Is (p, p, π⁻) bound?

With rounded mass ratios and Coulomb forces alone, (p, p, π⁻) has masses 6.7, 6.7 and 1 and charges 1, 1 and −1. In the 3D continuum (ħ = 1),
H = 5p₁²/67 + 5p₂²/67 + p₃²/2 + 1/r₁₂ − 1/r₁₃ − 1/r₂₃.
E is the bottom of the spectrum at zero total momentum, with no exchange symmetry imposed.

Final and intermediate bounds are rounded outwards (lower ones down, upper ones up), with their coefficients rounded in the safe direction and the limit on ε down. Percentages come from the printed numbers.

1. The threshold. The atom 13 has reduced mass 67/77 and energy −67/154, so binding means E < −67/154 ≈ −0.43506.

2. One exponential. Any state's mean energy bounds E from above. Put r₁₂ = x + y, r₁₃ = x + z, r₂₃ = y + z, with volume r₁₂r₁₃r₂₃ dx dy dz. For the weight exp(−αx − βy − γz), let Π = αβγ. In units of 1/Π³, the overlap (the integral of 1) is 2(α + β + γ)(αβ + αγ + βγ) − 4Π, and the integral of 1/r₁₂ is 2α²β² + (α + β + γ)Π. By parts, ψ = e^(−F) has ⟨p²⟩ = ⟨∇²F⟩/2. Between two exponentials with exponents a, b and a′, b′ at a particle, its p² gives (a + b)(a′ + b′) − (ab′ + a′b)(1 − cos θ), with θ the angle there, and the integral of 1 − cos θ₁ is 4α²(β + γ). Take ψ = exp(−r₁₂/2 − 13r₁₃/2).
ψ² has (α, β, γ) = (14, 1, 13), Π = 182 and overlap 2·28·209 − 4·182 = 10976. 1/r₁₂ gives 2·14² + 5096 = 5488, 1/r₁₃ gives 2·182² + 5096 = 71344 and 1/r₂₃ gives 2·13² + 5096 = 5434.
Then p₁² gives (1/2)·5488 + (13/2)·71344 = 466480, p₂² gives (1/2)·5488 = 2744 and p₃² gives (13/2)·71344 = 463736. The kinetic energy is (5/67)·466480 + (5/67)·2744 + (1/2)·463736 = 17881276/67 and the net attraction is −5488 + 71344 + 5434 = 71290.
Multiplying the exponents by λ gives ⟨H⟩ ≤ 24.3153λ² − 6.49508λ. At λ ≈ 0.1336, E ≤ −6.49508²/(4·24.3153) ≤ −0.43373. That is 0.31% above −67/154.

3. Two exponentials. Take ψ = φ + χ, with φ = exp(−r₁₂ − 10r₁₃ − 2r₂₃) and χ = exp(−r₁₂ − 2r₁₃ − 10r₂₃).
φ² has (α, β, γ) = (22, 6, 24), Π = 3168 and overlap 2·52·804 − 4·3168 = 70944. 1/r₁₂ gives 2·132² + 164736 = 199584, 1/r₁₃ gives 2·528² + 164736 = 722304 and 1/r₂₃ gives 2·144² + 164736 = 206208.
Then p₁² gives 199584 + 10·722304 = 7422624, p₂² gives 199584 + 2·206208 = 612000 and p₃² gives 10·722304 + 2·206208 = 7635456. The kinetic energy is (5/67)·7422624 + (5/67)·612000 + (1/2)·7635456 = 295960896/67 and the net attraction is −199584 + 722304 + 206208 = 728928.
φχ has (α, β, γ) = (14, 14, 24), Π = 4704 and overlap 2·52·868 − 4·4704 = 71456. 1/r₁₂ gives 2·196² + 244608 = 321440, 1/r₁₃ gives 2·336² + 244608 = 470400 and 1/r₂₃ gives 2·336² + 244608 = 470400. The three 1 − cos θ give 29792, 29792 and 64512.
Then p₁² gives 33·71456 − 12·29792 = 2000544, p₂² gives 33·71456 − 12·29792 = 2000544 and p₃² gives 144·71456 − 104·64512 = 3580416. The kinetic energy is (5/67)·2000544 + (5/67)·2000544 + (1/2)·3580416 = 139949376/67 and the net attraction is −321440 + 470400 + 470400 = 619360.
χ² mirrors φ², so φχ counts with the relative weight (33/49)³ ≈ 0.3054595. The sums are about 92770.9 for the norm, 5055370 for the kinetic energy and 918117 for the attraction.
Multiplying the exponents by λ gives ⟨H⟩ ≤ 54.4931λ² − 9.89660λ. At λ ≈ 0.09081, E ≤ −9.89660²/(4·54.4931) ≤ −0.44933.

Result: E ≤ −0.44933. The system is bound by at least 0.44933 − 67/154 ≥ 0.01426, or about 3.3% of the atom's binding energy, which step 2's state missed. A large basis gives −0.47454 (uncertified), so the proof finds about 36% of the binding.
Step 3's state has ⟨1/r₁₂⟩ ≤ 0.292, ⟨1/r₁₃⟩ ≈ 0.595 and ⟨1/r₂₃⟩ ≈ 0.595. So it stays below −67/154 while the coefficient of 1/r₁₂ is under 1 + 0.01426/0.292 ≥ 1.048. Its symmetry also makes ⟨H⟩ the same for the inverse masses 10/67 ± ε, whose threshold is −(1/2)/(77/67 − ε). Since 77/67 − (1/2)/0.44933 > 0.036, those bind for all ε ≤ 0.036.